Two electrons in a box with two barriers, in one dimension

Two electrons (ħ = m = 1) move in the continuum between hard walls at x = ±2, in the potential v(x) = 4χ[−0.75, −0.25] + 4χ[0, 1], where χ is 1 on its interval and 0 elsewhere. They have the softened Coulomb repulsion w(r) = 2/√(r² + 0.25). E is the lowest singlet, and E′ the lowest triplet.

Bounds, including those on w, one-electron levels and Onsager's cost, are rounded outwards (lower ones down, upper ones up). Tabulated gaps come from the printed numbers.

The lowest one-electron levels are:
orbital | free wavenumber | energy to first order in v | certified at least
1 | (1/4)π | 0.308 + 2.481 | 1.769
2 | (1/2)π | 1.234 + 1.500 | 2.480
3 | (3/4)π | 2.776 + 1.011 | 4.263
Dropping w gives E ≥ 2 × 1.769 = 3.538, and w ≥ w(4) ≥ 0.496 raises that to 4.034.

Onsager: w is positive definite, so the two electrons with countercharges 1 and 0.7 at −1.25 and 1.25 have energy ≥ 0, self-terms included. In place of their repulsion, v gains w(|x + 1.25|) + 0.7w(|x − 1.25|), at a cost of ½(2 + 1² + 0.7²)w(0) + 0.7w(2.5) ≤ 7.530. The new levels give E ≥ 2 × 5.498 − 7.530 = 3.466, worse than dropping w.

A preliminary trial state gives E ≤ 5.14. Bazley's inequality w ≥ P[P(w + c)⁻¹P]⁻¹P − c holds for any projection P and shift c > 0. If P keeps the orbital products with energy under the cutoff 5.14 + c, all others stay at or above 5.14, and a finite matrix gives the bound. For the orbitals (1,1) alone, ⟨w⟩ ≈ 3.038 would become 1/0.16922 − 3 ≈ 2.909 at c = 3. The cutoff 8.14 keeps five singlets and gives 5.129. The final trial state's main configurations in the first eight orbitals have these uncertified weights.
orbitals | energy | in that matrix's lowest state | in the final trial state
(1,2) | 1.769 + 2.480 = 4.249 | 0.9232 | 0.9234
(1,1) | 2 × 1.769 = 3.538 | 0.0520 | 0.0515
(2,2) | 2 × 2.480 = 4.960 | 0.0150 | 0.0150
(1,3) | 1.769 + 4.263 = 6.032 | 0.0068 | 0.0068
(2,3) | 2.480 + 4.263 = 6.743 | 0.0030 | 0.0029
all others | – | under 0.0005 | 0.0004

Rayleigh–Ritz gives upper bounds, and gaps are relative to w's effect, 1.59.
c | cutoff | states | lower | upper | gap | time
3 | 8.14 | 5 | 5.1290 | 5.1323 | 0.21% | 40 ms
10 | 15.14 | 14 | 5.12988 | 5.13029 | 0.026% | 40 ms
30 | 35.14 | 40 | 5.12989 | 5.13027 | 0.024% | 40 ms
At the fixed cutoff 15.14, c = 0.5 gives 5.12977, c = 5 gives 5.12986, c = 10 gives 5.12988 and c = 11 gives only the omitted states' 15.14 − 11 = 4.14. Altogether 5.12989 ≤ E ≤ 5.13027. Even without w, the enclosures of the orbital energies would leave a gap of 0.00038.

The same method encloses the other state.
state | bound without w | main orbitals and weight | lower | upper | minus E
lowest triplet | 4.249 | (1,2), 99% | 5.13830 | 5.13868 | [0.00803, 0.00879]

Other repulsions give:
w | E | E′ − E
0.2/√(r² + 0.25) | [3.83976, 3.84017] | [0.50078, 0.50159]
0.5/√(r² + 0.25) | [4.26142, 4.26187] | [0.21465, 0.21550]
1/√(r² + 0.25) | [4.66527, 4.66568] | [0.03411, 0.03491]
3/√(r² + 0.25) | [5.56506, 5.56542] | [0.00319, 0.00390]